Weighted clusters for the spin-1/2 Heisenberg model on the body-centred tetragonal lattice, J = (1, 0.8)

Spins 1/2 sit on the infinite body-centred tetragonal lattice (square layers, each over the squares' centres of the last). Its 3D cell has one site (A), and A(0,0,1) is A shifted by (0,0,1) cells. Each cell's six bonds form two symmetry classes:
class 1, J₁ = 1: A–A(0,0,1), A–A(1,−1,0) (in a layer, making sheets)
class 2, J₂ = 0.8: A–A(1,0,0), A–A(0,1,0), A–A(1,0,1), A–A(0,1,1) (between layers, making a connected net)
H = Σ J Sᵢ·Sⱼ counts each bond once, with ħ = 1. Bound the ground-state energy per site, e.

Bounds are rounded outwards (lower ones down, upper ones up), and a tiny safety margin can shift even round values. Gaps and percentages come from the printed numbers.

Let c₁, c₂ be the means of ⟨S·S⟩ over each class. Then e = 2c₁ + 3.2 c₂. Adding angular momenta shows c₁ + 2c₂ ≥ −3/4 on a triangle (A, A(1,0,0), A(0,1,0)) and 4c₁ + 4c₂ ≥ −2 on a square pyramid (A, A(1,0,0), A(0,1,1), A(0,1,0), A(1,0,1)). Multiplying by 1.2 and 0.2 and summing gives e ≥ −1.3000.

Any state bounds e from above. These repeat a unit along the given cell vectors, perhaps with commuting or disjoint gates on top, so that interval arithmetic can evaluate them on the infinite lattice.
optimized unit | repeated by | e ≤
two unentangled spins | (1,0,0) (1,−1,1) (0,1,1) | −0.5 + 10⁻⁶
two spins with 12 commuting gates exp(−iθSᶻSᶻ), one a bond, in local axes | (1,0,0) (1,−1,1) (0,1,1) | −0.6594
one 14-site cluster | (2,1,1) (2,−3,−1) (1,0,2) | −0.6044
one 14-site cluster joined by three 4-site and one 2-site gate | (2,1,1) (2,−3,−1) (1,0,2) | −0.6436

For Anderson's cluster bound, spread one cell's total couplings, 2 for c₁ and 3.2 for c₂, over the matching terms in a cluster, to make an operator W. Averaged over its symmetry copies, ⟨W⟩ = e in the ground state, so e ≥ λ for its lowest eigenvalue λ. The weights can be tuned, and other terms added with weights that cancel over equivalent places, since neither changes that average. These are six of 50 clusters tried with tuned weights, each the best trade-off of bound and simplicity in its size range, except IV, picked as a weaker contrast:
I, a class-2 bond with three of its 18 neighbours: A, A(1,0,0), A(0,0,−1), A(0,1,0), A(1,−1,0)
II, a triangle with five of its 22 neighbours: A, A(1,0,0), A(0,1,0), A(0,0,−1), A(1,0,1), A(0,1,1), A(1,−1,0), A(−1,1,0)
III, a triangle with eight of its 22 neighbours: A, A(1,0,0), A(0,1,0), A(0,0,−1), A(1,0,1), A(0,1,1), A(1,−1,0), A(−1,1,0), A(−1,0,−1), A(0,−1,−1), A(0,0,1)
IV, A with eight of its twelve neighbours and two further sites: A, A(1,0,0), A(−1,0,0), A(0,1,0), A(0,−1,0), A(1,0,1), A(−1,0,−1), A(0,1,1), A(0,−1,−1), A(1,1,1), A(−1,−1,−1)
V, A with its twelve neighbours: A, A(0,0,1), A(0,0,−1), A(1,−1,0), A(−1,1,0), A(1,0,0), A(−1,0,0), A(0,1,0), A(0,−1,0), A(1,0,1), A(−1,0,−1), A(0,1,1), A(0,−1,−1)
VI, A with its twelve neighbours and three further sites: A, A(0,0,−1), A(1,−1,0), A(−1,1,0), A(1,0,0), A(0,1,0), A(−1,0,−1), A(0,−1,−1), A(0,0,1), A(−1,0,0), A(0,−1,0), A(1,0,1), A(0,1,1), A(1,−1,−1), A(−1,1,−1), A(0,0,−2)

The table has certified lower bounds on e, with the number of free weights in brackets. The gap is from a row's best bound to the best trial state's energy, relative to that energy's magnitude, 0.6594.
cluster | sites | bonds by class | equal weights | tuned weights | added pair terms | added four-site terms | gap | seconds
I | 5 | 3+5 | −1.3145 | −1.1571 (6) | none free | −1.1014 (8) | 67% | <0.1
II | 8 | 7+10 | −1.0517 | −0.9193 (8) | −0.9174 (11) | −0.8710 (73) | 32% | 0.2
III | 11 | 9+18 | −1.0454 | −0.8376 (14) | −0.8330 (23) | not run | 26% | 0.7
IV | 11 | 8+16 | −1.1764 | −1.1501 (1) | −1.1476 (2) | −1.1476 (4) | 74% | 0.2
V | 13 | 12+24 | −0.9475 | −0.8135 (2) | −0.8123 (3) | −0.7991 (14) | 21% | 2
VI | 16 | 17+28 | −0.9826 | −0.8101 (14) | −0.8035 (32) | not run | 22% | 39
On V, tuned weights close 47% of the gap from −0.9475, added pair terms 0.42% and added four-site terms 4.6%. The 8 sites of II beat the 11 of IV by 0.2766.

Number the sites of V from 1 to 13. Each row's terms share its weight evenly.
for | terms | equal weight | mean in a ground state of that W | tuned weight
c₁ | 1–2, 1–3, 1–4, 1–5 | 2/3 | −0.360 | 1.65
c₁ | 6–8, 6–10, 7–9, 7–11, 8–12, 9–13, 10–12, 11–13 | 4/3 | −0.476 | 0.35
c₂ | 1–6, 1–7, 1–8, 1–9, 1–10, 1–11, 1–12, 1–13 | 16/15 | −0.008 | 2
c₂ | 2–7, 2–9, 2–10, 2–12, 3–6, 3–8, 3–11, 3–13, 4–6, 4–9, 4–10, 4–13, 5–7, 5–8, 5–11, 5–12 | 32/15 | −0.030 | 1.2
Equal weights let c₁ be −0.476 on 6–8 but −0.360 on the equivalent 1–2. Tuning gives these two terms the weights 0.044 and 0.41, and both means become −0.324 in a mixture of the tuned W's lowest states. For total Sᶻ = 1/2, 3/2, 5/2, 7/2, 9/2, W's lowest levels are −0.8138, −0.8138, −0.8138, −0.7909, −0.7438, and no other sector goes below the least of them. With these rounded weights, interval Cholesky factorization proves W ≥ −0.8138, so e ≥ −0.8138. The table's −0.8135 comes from a separate certificate, with the weights tuned to seven decimals.

That optimum still tells apart operators that the lattice makes equivalent. Added terms equalize the set below.
added terms | mean beforehand | weight
S·S on 2–4, 2–5, 3–4, 3–5 | 0.211 | 0.237
S·S on 6–12, 7–13, 8–10, 9–11 | 0.198 | −0.237
The four earlier weights are now 1.665, 0.335, 1.972, 1.228. With this rounding, W ≥ −0.8123, so e ≥ −0.8123, a gain of 0.0015.

The best lower bound is the table's entry for V with added four-site terms, whose certificate isn't printed. So −0.7991 ≤ e ≤ −0.6594, which is 0.1594 to 0.2991 below the unentangled state's −0.5. Diagonalizing 15 sites with periods (2,1,2) (2,−1,−1) (1,−2,1) gives an uncertified −0.5676, which the upper bound rules out for the infinite lattice.
uncertified mean | optimum of cluster V | best trial state | difference × coefficient in e
c₁ | −0.3282 | −0.3044 | 0.0476
c₂ | −0.0446 | −0.0158 | 0.0922
The last column adds up to 0.1398, which differs from cluster V's gap of 0.1397 owing to rounding.

Retuning cluster V, without added terms, at other values of J₂ gives these bounds, beside its uncertified means:
J₂ | e ≥ | c₁ | c₂
0.2 | −0.7531 | −0.37 | −0.01
0.4 | −0.7627 | −0.37 | −0.02
0.6 | −0.7811 | −0.35 | −0.03
1 | −0.8751 | −0.15 | −0.15
1.2 | −1.0566 | 0.09 | −0.26
1.6 | −1.5109 | 0.20 | −0.30
Used as a trial state at another J₂, the original ground state has energy e + (4c₂)(J₂ − 0.8), which can't be below that row's bound. Since e ≤ −0.6594, J₂ = 1.2 gives c₂ ≥ (−1.0566 + 0.6594)/1.6 ≥ −0.249 and J₂ = 0.2 gives c₂ ≤ (−0.7531 + 0.6594)/(−2.4) ≤ 0.040.